Is there a bond in the 8hφ state of CH⁶⁺?

An electron in ℝ³ has H = −½Δ − 6/r_A − 1/r_B in atomic units, with A and B fixed R apart. In ξ = (r_A+r_B)/R and η = (r_B−r_A)/R, the level that becomes 8h in the united atom, 8hφ, has axial angular momentum m = 3, 2 nodes in ξ and 2 nodes in η. With its energy E(R), does W = E + 6/R have a well, or dip under its limit at infinite R?

Bounds are rounded outwards (lower ones down, upper ones up), with distances after "good to" rounded up. The percentage and the limit on t come from the printed numbers, and are rounded down.

6fφ, 7gφ and 8hφ never cross, so at large R they end at −1/2 (n = 6 on A), −18/49 (n = 7 on A) and −9/32 (n = 8 on A), 8hφ with parabolic numbers n₁ = 2, n₂ = 2. There W ≈ −9/32 + 5/R + 56/R³ (uncertified), which repels at long range through the charges 1 and 5 of the fragments.

With E = −2p²/R², 2r_Ar_B(H−E) is the sum of X = −∂(ξ²−1)∂ + 9/(ξ²−1) + p²(ξ²−1) − 7Rξ on ξ > 1 and Y = −∂(1−η²)∂ + 9/(1−η²) + p²(1−η²) − 5Rη on |η| < 1. X's third eigenvalue α and Y's third β grow with p and cancel at the level, so 8hφ lies above a trial energy exactly when α + β > 0 there. On Laguerre and Legendre series, X and Y are diagonal plus a sum of squares. Dropping the squares beyond a cut gives exact floors under α and β, and zeroing the coefficients beyond it gives ceilings. At R = 120, cuts at N Laguerre and L Legendre terms give:
N | L | W ≥ | W ≤ | above −9/32?
4 | 18 | −0.4519 | −0.1898 | undecided
4 | 20 | −0.3830 | −0.2072 | undecided
4 | 23 | −0.2794 | −0.2261 | yes
4 | 26 | −0.2611 | −0.2358 | yes
4 | 29 | −0.2427 | −0.2389 | yes
4 | 32 | −0.2399 | −0.2394 | yes

By the virial theorem the product RE falls as R grows, with slope −⟨−½Δ⟩. So a floor under E at R keeps W ≥ −9/32 inwards as far as (RE + 6)/(−9/32). From R = 120:
E(120) ≥ −0.29, so RW ≥ 120×(−0.29) + 6 = −28.8, good to 103.
E(103) ≥ −0.291, so RW ≥ 103×(−0.291) + 6 = −23.973, good to 86.
E(86) ≥ −0.293, so RW ≥ 86×(−0.293) + 6 = −19.198, good to 69.
E(69) ≥ −0.296, so RW ≥ 69×(−0.296) + 6 = −14.424, good to 52.
E(52) ≥ −0.301, so RW ≥ 52×(−0.301) + 6 = −9.652, good to 35.
E(35) ≥ −0.309, so RW ≥ 35×(−0.309) + 6 = −4.815, good to 18.
E(18) ≥ −0.331, so RW ≥ 18×(−0.331) + 6 = 0.042, which isn't negative.
These 7 steps (60 ms) prove W ≥ −9/32 for all R ≤ 120. They exclude neither a well above −9/32 nor one beyond 120. The 5/R alone would allow steps of 5/(9/32) ≈ 17.8; the first is 17, and the shortest but the last 17.

At R = 120, E ≤ −0.28955 lies at least 0.0083 under −9/32, which is at least 16.6% of the repulsion 6/120. Multiplying both charges by t and dividing R by t multiplies E by t² and the repulsion by t³, so 8hφ would dip under its limit for t < 0.166.